Building Bazley's bound for ¹A₁, ³A₁ and ³E in two electrons on charges 3/2, 1/2, 1/2 and 1/2 (regular tetrahedron, R = 2.5 bohr)

Two electrons move in the continuum around fixed point charges: X(1), X(2), X(3) and X(4) form a regular tetrahedron of edge R, where R = 2.5. In atomic units Ĥ = h₁ + h₂ + 1/r₁₂, with h = −∇²/2 − (3/2)/r_X(1) − (1/2)/r_X(2) − (1/2)/r_X(3) − (1/2)/r_X(4). Energies omit the Coulomb energy among the centres, 3·(1/4)/2.5 + 3·(3/4)/2.5 = 1.2. The point group is C3v, with X(1) at (0, 0, 1.02), X(2) at (1.44, 0, −1.02), X(3) at (−0.72, 1.25, −1.02) and X(4) at (−0.72, −1.25, −1.02). In each of the sectors ¹A₁ (totally symmetric), ³A₁ and ³E (transforming like x), the levels are E₀ ≤ E₁ ≤ …, with each multiplet counted once. Which configurations carry the lower bound on E₀?

Bounds are rounded outwards (lower ones down, upper ones up). Gaps and percentages come from the printed numbers.

The states of h below −0.23 are counted by the eigenvalues above 1 of its Birman–Schwinger kernel. Expanding that in 1540 Sturmians, with a bound on the rest, shows that eigenvalue number 30 is at most 0.954, so there are only 29: 10×a₁ + 9×e + a₂. Gaussian orbitals |i⟩ approximate those, and 3×a₁ + 3×e more, marked °, allow for correlation. Bounds on their residuals prove h ≥ Σ eᵢ|i⟩⟨i| − 0.23(1 − P), where P projects on all 38. These are the main ones used below, with their radius about the centre of charge, their mean inverse distance from each kind of centre (which shows where they sit) and their e:

orbital | √⟨r²⟩ | ⟨1/r_X(1)⟩ | ⟨1/r_X(2)⟩ | e
1a₁ | 1.44 | 1.46 | 0.43 | −1.7428
2a₁ | 2.17 | 0.57 | 0.57 | −1.0413
1e | 2.55 | 0.45 | 0.46 | −0.8415
3a₁ | 3.67 | 0.45 | 0.27 | −0.6465
4a₁ | 3.9 | 0.34 | 0.33 | −0.5154
2e | 3.7 | 0.35 | 0.34 | −0.5129
3e | 4.1 | 0.28 | 0.29 | −0.4642
5a₁ | 4.8 | 0.28 | 0.26 | −0.4554
4e | 5.5 | 0.24 | 0.23 | −0.4076
6a₁ | 7.0 | 0.23 | 0.17 | −0.3404
9e | 9.6 | 0.15 | 0.14 | −0.2411
11a₁° | 4.2 | 0.71 | 0.36 | −0.1507
12e° | 4.9 | 0.56 | 0.38 | −0.0286
13a₁° | 3.8 | 1.28 | 0.41 | 0.0127

Without repulsion a configuration has its bare energy, the sum of its e. A state with an electron outside P is only known to lie above −1.7428 − 0.23 = −1.9728, a ceiling on every bound from these orbitals. Bazley's projection restores part of the repulsion: by Cauchy–Schwarz, 1/r₁₂ is at least the operator that is (Q r₁₂ Q)⁻¹ on a set Q of configurations and 0 elsewhere, so that replacement lowers every level. A bound is set either by an eigenvalue of the matrix inside Q or by something left outside. Q starts from the lowest configuration. Each later step adds the lowest one outside if that holds the bound down, and otherwise the one that gains most at that step. The first few give a certificate: with their bare energies D on a diagonal and a rounded matrix M ≥ Q r₁₂ Q, completing squares in D + M⁻¹ − x leaves as many negative ones as there are eigenvalues below x. That is done with the exact M⁻¹ and shown rounded, without terms under 0.0005, and rounding M and x can leave it a little below the table's row for the same configurations. The conclusions use each table's last row, and not these short certificates.

¹A₁ has 13·14/2 (a₁⊗a₁) + 12·13/2 (e⊗e) + 1·2/2 (a₂⊗a₂) = 170 configurations. From above, 128 correlated Gaussians give −2.7274, which leaves 0.7582 to recover from bare (1a₁)².

added to Q | its bare energy | bound set by | E₀ ≥ | recovered
(1a₁)² | −1.7428 − 1.7428 = −3.4856 | Q's matrix | −2.8183 | 88.0%
1a₁ 3a₁ | −1.7428 − 0.6465 = −2.3893 | Q's matrix | −2.8077 | 89.4%
1a₁ 11a₁° | −1.7428 − 0.1507 = −1.8935 | Q's matrix | −2.8031 | 90.0%
1a₁ 6a₁ | −1.7428 − 0.3404 = −2.0832 | Q's matrix | −2.7979 | 90.7%
1a₁ 13a₁° | −1.7428 + 0.0127 = −1.7301 | Q's matrix | −2.7926 | 91.4%
(2a₁)² | −1.0413 − 1.0413 = −2.0826 | Q's matrix | −2.7895 | 91.8%
(1e)² | −0.8415 − 0.8415 = −1.6830 | Q's matrix | −2.7865 | 92.2%
all 170 |  | Q's matrix | −2.7586 | 95.9%

For the first three, with x = −2.805:

rows of M | rows of M⁻¹, to four decimals | diagonal of D + M⁻¹ − x
1.500  −0.363  −0.174 | 0.6935  0.0863  0.0511 | 0.0129
−0.363  3.258  −0.578 | 0.0863  0.3274  0.0612 | 0.7431
−0.174  −0.578  3.339 | 0.0511  0.0612  0.3127 | 1.2242

The quadratic form is about 1.224(v₃ + 0.042v₁ + 0.050v₂)² + 0.740(v₂ + 0.113v₁)² + 0.0013v₁². Outside Q nothing is below 1a₁ 2a₁ at −2.7841, so E₀ ≥ −2.805, against the table's −2.8031.

³A₁ has 13·12/2 (a₁⊗a₁) + 12·11/2 (e⊗e) = 144 configurations. From above, 128 correlated Gaussians give −2.4002, which leaves 0.3839 to recover from bare 1a₁ 2a₁.

added to Q | its bare energy | bound set by | E₀ ≥ | recovered
1a₁ 2a₁ | −1.7428 − 1.0413 = −2.7841 | Q's matrix | −2.4277 | 92.8%
2a₁ 3a₁ | −1.0413 − 0.6465 = −1.6878 | Q's matrix | −2.4248 | 93.6%
1a₁ 4a₁ | −1.7428 − 0.5154 = −2.2582 | Q's matrix | −2.4220 | 94.3%
1a₁ 13a₁° | −1.7428 + 0.0127 = −1.7301 | Q's matrix | −2.4201 | 94.8%
1a₁ 5a₁ | −1.7428 − 0.4554 = −2.1982 | Q's matrix | −2.4183 | 95.3%
2a₁ 11a₁° | −1.0413 − 0.1507 = −1.1920 | Q's matrix | −2.4169 | 95.6%
2a₁ 6a₁ | −1.0413 − 0.3404 = −1.3817 | Q's matrix | −2.4155 | 96.0%
all 144 |  | Q's matrix | −2.4047 | 98.8%

For the first three, with x = −2.425:

rows of M | rows of M⁻¹, to four decimals | diagonal of D + M⁻¹ − x
2.82  −0.36  −0.48 | 0.3655  0.0302  0.0416 | 0.0064
−0.36  4.30  0.04 | 0.0302  0.2351  0.0012 | 0.9723
−0.48  0.04  4.19 | 0.0416  0.0012  0.2434 | 0.4102

The quadratic form is about 0.972(v₂ + 0.031v₁ + 0.001v₃)² + 0.410(v₃ + 0.101v₁)² + 0.0013v₁². Outside Q nothing is below 1a₁ 3a₁ at −2.3893, so E₀ ≥ −2.425, against the table's −2.4220.

³E has 13·12 (a₁⊗e) + 12·11/2 (e⊗e) + 12·1 (e⊗a₂) = 234 configurations. From above, 128 correlated Gaussians give −2.2135, which leaves 0.3708 to recover from bare 1a₁ 1e.

added to Q | its bare energy | bound set by | E₀ ≥ | recovered
1a₁ 1e | −1.7428 − 0.8415 = −2.5843 | 1a₁ 2e | −2.2557 | 88.6%
1a₁ 2e | −1.7428 − 0.5129 = −2.2557 | Q's matrix | −2.2372 | 93.6%
1e 3a₁ | −0.8415 − 0.6465 = −1.4880 | Q's matrix | −2.2341 | 94.4%
1a₁ 4e | −1.7428 − 0.4076 = −2.1504 | Q's matrix | −2.2315 | 95.1%
1a₁ 12e° | −1.7428 − 0.0286 = −1.7714 | Q's matrix | −2.2297 | 95.6%
1a₁ 9e | −1.7428 − 0.2411 = −1.9839 | Q's matrix | −2.2283 | 96.0%
2a₁ 2e | −1.0413 − 0.5129 = −1.5542 | Q's matrix | −2.2272 | 96.3%
all 234 |  | Q's matrix | −2.2174 | 98.9%

For the first three, with x = −2.236:

rows of M | rows of M⁻¹, to four decimals | diagonal of D + M⁻¹ − x
2.89  −0.27  −0.39 | 0.3527  0.0264  0.0311 | 0.0044
−0.27  3.66  −0.04 | 0.0264  0.2752  0.0048 | 0.2555
−0.39  −0.04  4.45 | 0.0311  0.0048  0.2275 | 0.9755

The quadratic form is about 0.975(v₃ + 0.032v₁ + 0.005v₂)² + 0.255(v₂ + 0.103v₁)² + 0.0007v₁². Outside Q nothing is below 1a₁ 3e at −2.2070, so E₀ ≥ −2.236, against the table's −2.2341.

Taking out of the full Q every configuration with an orbital of one symmetry lowers the bounds by:

orbitals | ¹A₁ | ³A₁ | ³E
a₁ | 0.7270 (to bare (1a₁)²) | 0.3794 (to bare 1a₁ 2a₁) | 0.3669 (to bare 1a₁ 1e)
e | 0.0163 | 0.0034 | 0.3669 (to bare 1a₁ 1e)
a₂ | under 0.0001 | unused | under 0.0001

The full bounds took 39 s. In the vector that attains each (uncertified), the slack comes from the projected repulsion and from replacing h by e. Those two parts reach from the unrounded bound up to that vector's own true energy, and so need not add up to the gap to the Gaussians' upper bound. That gap is also given relative to the ionization energy (the ion's ground energy, from a separate trial function, less this level's upper bound: −1.742 + 2.727 = 0.985 for ¹A₁, −1.742 + 2.400 = 0.658 for ³A₁, −1.742 + 2.213 = 0.471 for ³E).

sector | leading weights | true − projected repulsion | ⟨h₁ + h₂⟩ − bare | gap
¹A₁ | (1a₁)² 0.890, 1a₁ 2a₁ 0.074, 1a₁ 3a₁ 0.020 | 0.6626 − 0.6269 = 0.0357 | 0.0044 | 0.0312 (3.2%)
³A₁ | 1a₁ 2a₁ 0.967, 1a₁ 4a₁ 0.014, 1a₁ 5a₁ 0.0062 | 0.3619 − 0.3580 = 0.0039 | 0.0021 | 0.0045 (0.68%)
³E | 1a₁ 1e 0.938, 1a₁ 4e 0.036, 1a₁ 2e 0.013 | 0.3407 − 0.3372 = 0.0035 | 0.0017 | 0.0039 (0.83%)